Bottom of the lowest band, from local energies, in a rectangular lattice with plane group pm

A particle in the infinite continuum has H = −∇² + V, where

V = −2 C₁ + C₂ + 1.5 C₃
C₁ = cos x
C₂ = cos y
C₃ = cos x sin y

The coordinates are the phases bᵢ·r of the cell's reciprocal basis, so ∇² = ∂x² + 1.5∂y², with energies in units of ħ²b₁²/2m. Reciprocal vectors G = (h, j) have integer entries, and |G|² = h² + 1.5j². Bound the least energy E₀, which is measured from V's mean.

Bounds are rounded outwards (lower ones down, upper ones up). Percentages come from the printed numbers.

Term by term V ≥ −(2×1 + 1×1 + 1.5×1) = −4.5, and subdividing the cell proves V ≥ v = −3.81. To improve on E₀ ≥ −3.81, write H = (∇ + ∇S)†·(∇ + ∇S) + ε, with S real and periodic. Here ε = V + ∇²S − |∇S|² is the local energy of exp(−S). The first term is nonnegative and annihilates exp(−S), so min ε ≤ E₀ ≤ max ε (Barta).

Build S from C₁, C₂ and C₃. Each symmetrized wave C below has −∇²C = tC, so its coefficient in ∇Cᵢ·∇Cⱼ is that in CᵢCⱼ times (tᵢ + tⱼ − t)/2.

wave | t | size at most
C₁ | 1 | 1
C₂ | 1.5 | 1
C₃ | 2.5 | 1
C₄ = sin y | 1.5 | 1
C₅ = cos x cos y | 2.5 | 1
C₆ = cos 2x | 4 | 1
C₇ = cos 2x sin y | 5.5 | 1
C₈ = cos 2y | 6 | 1
C₉ = cos x sin 2y | 7 | 1
C₁₀ = cos 2x cos 2y | 10 | 1

C₁² = 1/2 + (1/2) C₆, so |∇C₁|² = 1/2 − (1/2) C₆
C₁C₂ = C₅, so ∇C₁·∇C₂ = 0
C₁C₃ = (1/2) C₄ + (1/2) C₇, so ∇C₁·∇C₃ = (1/2) C₄ − (1/2) C₇
C₂² = 1/2 + (1/2) C₈, so |∇C₂|² = 3/4 − (3/4) C₈
C₂C₃ = (1/2) C₉, so ∇C₂·∇C₃ = −(3/4) C₉
C₃² = 1/4 + (1/4) C₆ − (1/4) C₈ − (1/4) C₁₀, so |∇C₃|² = 5/8 + (1/8) C₆ + (1/8) C₈ + (5/8) C₁₀

For S = s₁C₁ + s₂C₂ + s₃C₃, ε has mean −0.5 s₁² − 0.75 s₂² − 0.625 s₃², and its terms include C₁ times −2 − s₁, C₂ times 1 − 1.5 s₂ and C₃ times 1.5 − 2.5 s₃.

The coefficients −2, 2/3 and 0.6 would make ∇²S cancel V. Tuned for a term-by-term estimate, S = 0.25 C₂ + 0.6 C₃ gives
ε = −0.271875 − 2 C₁ + 0.625 C₂ − 0.045 C₆ + 0.001875 C₈ + 0.225 C₉ − 0.225 C₁₀.
The waves add up to at most 3.122 in size, so E₀ ≥ −3.40.

Tuned for the true minimum, S = −0.67 C₁ + 0.37 C₂ + 0.43 C₃ gives
ε = −0.4426875 − 1.33 C₁ + 0.445 C₂ + 0.425 C₃ + 0.2881 C₄ + 0.2013375 C₆ − 0.2881 C₇ + 0.0795625 C₈ + 0.23865 C₉ − 0.1155625 C₁₀.
At (0, π), ε ≈ −2.05, and subdivision proves −2.06 ≤ ε ≤ 2.0 everywhere.

Since min ε is concave in S, it can be maximized numerically, and then proved by subdivision. The listed waves join S in order of their terms' sizes in the last ε above. The shortfall is measured from the upper end of −1.6618 ≤ E₀ ≤ −1.6617, which Ritz's method and a Schur complement give in 475 fully symmetric functions (the ground state is positive, so it has that symmetry).

waves in S | rounded coefficients of C₁, C₂, C₃ | E₀ ≥ | relative shortfall | time
C₁, C₂ and C₃ | −0.68, 0.36, 0.43 | −2.06 | 24% | 23 ms
+ C₄, C₇ | −0.95, 0.38, 0.43 | −1.87 | 13% | 40 ms
+ C₆, C₉, C₁₀ | −1.2, 0.45, 0.28 | −1.77 | 6.5% | 89 ms
+ C₅, C₈ | −1.1, 0.42, 0.32 | −1.748 | 5.2% | 0.1 s
+ 10 more from the previous row's ε | −1.2, 0.46, 0.40 | −1.699 | 2.2% | 0.2 s
+ 20 more from the previous row's ε | −1.3, 0.47, 0.47 | −1.678 | 0.98% | 0.9 s

The dual of the first row minimizes the energy over densities subject only to the uncertainty relation ⟨−∇²⟩ ≥ (1/4) ⟨C₁⟩²/⟨1/2 − (1/2) C₆⟩ and those for other mixtures of C₁, C₂ and C₃. These means are uncertified:

mean of | relaxed density | ground state
C₁ | 0.79 | 0.78
C₂ | −0.43 | −0.40
C₃ | −0.45 | −0.37
−∇² | 0.63 | 0.85

Second-order perturbation theory gives −2²×(1/2)/1 − 1²×(1/2)/1.5 − 1.5²×(1/4)/2.5 ≈ −2.558, which is provably too low, by about 54% of |E₀|.